Quantum Max Cut on a ring of 13 with second-neighbour bonds

On 13 qubits, hᵢⱼ = (1 − SWAPᵢⱼ)/2 projects on a singlet. Bound the top eigenvalue λ of Σ hᵢⱼ over the 26 edges 1–2, 1–3, 1–12, 1–13, 2–3, 2–4, 2–13, 3–4, 3–5, 4–5, 4–6, 5–6, 5–7, 6–7, 6–8, 7–8, 7–9, 8–9, 8–10, 9–10, 9–11, 10–11, 10–12, 11–12, 11–13, 12–13.

Bounds are rounded outwards (lower ones down, upper ones up). Percentages come from the printed bounds, and the share of λ that the matching achieves is rounded down.

Any state's score bounds λ from below. A maximum cut, {1,4,5,8,9,12,13} | {2,3,6,7,10,11}, misses 1–12, 1–13, 2–3, 4–5, 6–7, 8–9, 10–11, 12–13, and scores 18/2 as a product state. Singlets on the matching 1–2, 4–6, 5–7, 8–10, 9–11, 12–13 leave 1/4 on the other edges, and score 6 + 20/4 = 11.

From above, a star of d edges has Σh ≤ (d+1)/2, so the positive parts of 2⟨h⟩ − 1 form a fractional matching. Its dual, yᵢ + yⱼ ≥ 1 with y = 1/2 on every vertex, gives λ ≤ (26 + 6.5)/2 = 16.25.

Squares of Hermitian operators are nonnegative, and expand by h² = h and {hᵢⱼ, hᵢₖ} = (hᵢⱼ + hᵢₖ − hⱼₖ)/2. Images are under the 26 symmetries generated by (1 2)(3 13)(4 12)(5 11)(6 10)(7 9) and (2 13)(3 12)(4 11)(5 10)(6 9)(7 8).
  (2 − (h₁,₂ + h₁,₃ + h₁,₁₂ + h₁,₁₃))² = 4 − 1.5(h₁,₂ + h₁,₃ + h₁,₁₂ + h₁,₁₃) − 0.5(h₂,₃ + h₂,₁₂ + h₂,₁₃ + h₃,₁₂ + h₃,₁₃ + h₁₂,₁₃), weight 2, 13 images
  (10 − 4(h₁,₂ + h₁,₁₃) − 5(h₁,₃ + h₁,₁₂))² = 100 − 36(h₁,₂ + h₁,₁₃) − 42.5(h₁,₃ + h₁,₁₂) − 10(h₂,₃ + h₂,₁₂ + h₃,₁₃ + h₁₂,₁₃) − 8h₂,₁₃ − 12.5h₃,₁₂, weight 1, 13 images
The weighted sum is ≥ 0, with constant 13×2×4 + 13×100 = 1404. Dropping non-edges, each coefficient of −h should reach 100:
  13 edges like 1–2: 2×2×1.5 + 2×2×0.5 + 2×36 + 2×10 = 100
  13 edges like 1–3: 2×2×1.5 + 2×0.5 + 2×42.5 + 8 = 100
So λ ≤ 1404/100 = 14.04.

Diagonalization certifies 12.5931 ≤ λ ≤ 12.5932. Measured from the lower end, the stars are 29% off and these squares 11%. At level k of a hierarchy, a semidefinite program finds the best sum of squares of degree-k polynomials in Paulis or swaps:
  Pauli level 1 (6 moments): λ ≤ 17.2554, 37% off
  swap level 1 (111 moments): λ ≤ 13.3537, 6.0% off
  Pauli level 2 (111 moments, 0.2 s): λ ≤ 13.0358, 3.5% off

Uncertified ⟨h⟩ at swap level 1 (in brackets, one of several top eigenstates, symmetrized), for one edge of each symmetry class: 0.38 (0.41) on 1–2, 0.65 (0.56) on 1–3. The relaxation puts 24.375 on the 78 pairs within {1…13}, where a total spin ≥ 1/2 allows (13 − 1)(13 + 3)/8 = 24. That constraint alone gives 13.1502, closing 27% of the gap.

Total spin 13/2 scores 0. For each lower total spin S, the top eigenvalue, and its bound from swap level 1 with ⟨hS²⟩ = S(S+1)⟨h⟩ imposed:
  S = 11/2, irrep [12,1], dimension 13 − 1 = 12: 3.103; bound 3.440
  S = 9/2, irrep [11,2], dimension 78 − 13 = 65: 6.000; bound 6.568
  S = 7/2, irrep [10,3], dimension 286 − 78 = 208: 8.418; bound 9.041
  S = 5/2, irrep [9,4], dimension 715 − 286 = 429: 10.364; bound 10.959
  S = 3/2, irrep [8,5], dimension 1287 − 715 = 572: 11.805; bound 12.329
  S = 1/2, irrep [7,6], dimension 1716 − 1287 = 429: 12.593; bound 13.151
Only S = 1/2 has a bound reaching λ.

By the printed squares alone, the matching achieves 11/14.04 ≥ 78.3% of λ.